Laser alignment of cyclopentadienone at 50 GW/cm²

Treat cyclopentadienone (SMILES O=C1C=CC=C1) as a rigid rotor with polarizabilities 11.42, 8.96 and 5.45 Å³ along its principal axes of inertia a, b and c (B3LYP/def2-SVPD), in a linearly polarized, nonresonant laser. With no angular momentum about the polarization, a state is a function of the polarization's direction n = (x, y, z) in that frame. In GHz, with L = −i n×∇ on the unit sphere, rounded rotational constants, a coupling of 0.3163 per Å³·GW/cm² and an isotropic shift dropped,

H = 8.12 L_x² + 3.93 L_y² + 2.65 L_z² − 94.4x² − 55.5y².

Ignoring nuclear spin, bound the ground level E, the distance δ to the lowest level that is odd under n → −n, and the alignment ⟨x²⟩. All claims are about this model, not about experiment.

Bounds, including derived ones, are rounded outwards (lower ones down, upper ones up). Percentages come from the printed numbers.

Write X = x², Y = y² and Z = z², so that X + Y + Z = 1. Since ‖(iL_x − w·yz)ψ‖² ≥ 0, L_x² ≥ w(Z − Y) − w²YZ for any real w, and cyclically for the other axes. The choices w = (−1.02, 4.22, −3.35) give

8.12 L_x² ≥ −8.2824(Z − Y) − 8.448048YZ,
3.93 L_y² ≥ 16.5846(X − Z) − 69.987012ZX,
2.65 L_z² ≥ −8.8775(Y − X) − 29.739625XY,

so H ≥ U ≈ −68.938X − 56.095Y − 24.867Z − 8.448YZ − 69.987ZX − 29.74XY. A quadratic on a triangle is lowest at a corner, or at a stationary point of an edge or of the inside. The corners give −68.938, −56.095 and −24.867, and the stationary points −71.337 at (0.815, 0, 0.185), −71.338 at (0.716, 0.284, 0) and −71.337 at (0.789, 0.075, 0.136). Hence E ≥ −71.34, where the potential alone gives −94.4.

The table shows what each square is worth, with the other w's optimized again. If the w's add to zero, U is the local energy of the exponential of a quadratic form, as in Barta's method. Slack is the distance to the best upper bound below, −68.6666462, relative to the zero-point energy 25.7.

choice | bound | slack
all three free | −71.34 | 10%
sum zero: (−0.94, 4.2, −3.26) | −71.37 | 11%
without 8.12 L_x² | −71.77 | 12%
without 3.93 L_y² | −82.0 | 52%
without 2.65 L_z² | −76.02 | 29%

Here the third free parameter gains almost nothing over Barta's form.

From above, |x|³ has ⟨x²⟩ = 7/9 and energy 6.58·9/5 − 94.4·7/9 − 55.5/9, so E ≤ −67.74, too high by 3.6% of the zero-point energy. To converge, keep the spherical harmonics of one parity up to degree J (Ritz's upper bound), and among the rest replace the potential by −94.4. That lowers H and leaves only degree J + 2 coupled, while higher degrees lie above 2.65(J + 4)(J + 5) − 94.4.

J (even, odd) | E | odd level | δ | time
0, 1 | [−87, −49] | [−77, −61] | [−28, 26] | 10 ms
2, 3 | [−70.2, −66.8] | [−68.60, −68.03] | [−1.8, 2.2] | 10 ms
4, 5 | [−68.684, −68.613] | [−68.4142, −68.4067] | [0.198, 0.278] | 10 ms
6, 7 | [−68.66673, −68.66617] | [−68.412792, −68.412753] | [0.25337, 0.25398] | 20 ms
8, 9 | [−68.6666482, −68.6666462] | [−68.412786846, −68.412786752] | [0.253859, 0.253862] | 30 ms

This passes the three squares at J = 2. Without the laser δ would be 6.58, so it is now 0.039 of that. E is concave in the coefficient 94.4 of −x², with slope −⟨x²⟩. It is at least −67.9845 at 93.5 and −69.3509 at 95.3, and at most −68.6666 midway. So (−67.9845 + 68.6666)/0.9 ≤ ⟨x²⟩ ≤ (−68.6666 + 69.3509)/0.9, and the a axis of cyclopentadienone has 0.7578 ≤ ⟨x²⟩ ≤ 0.7604. The last Ritz state has means (0.759, 0.135, 0.106) for (X, Y, Z), uncertified.

Gaps and ratios use the printed bounds unless stated. Intermediate decimals and uncertified values are each rounded from full precision.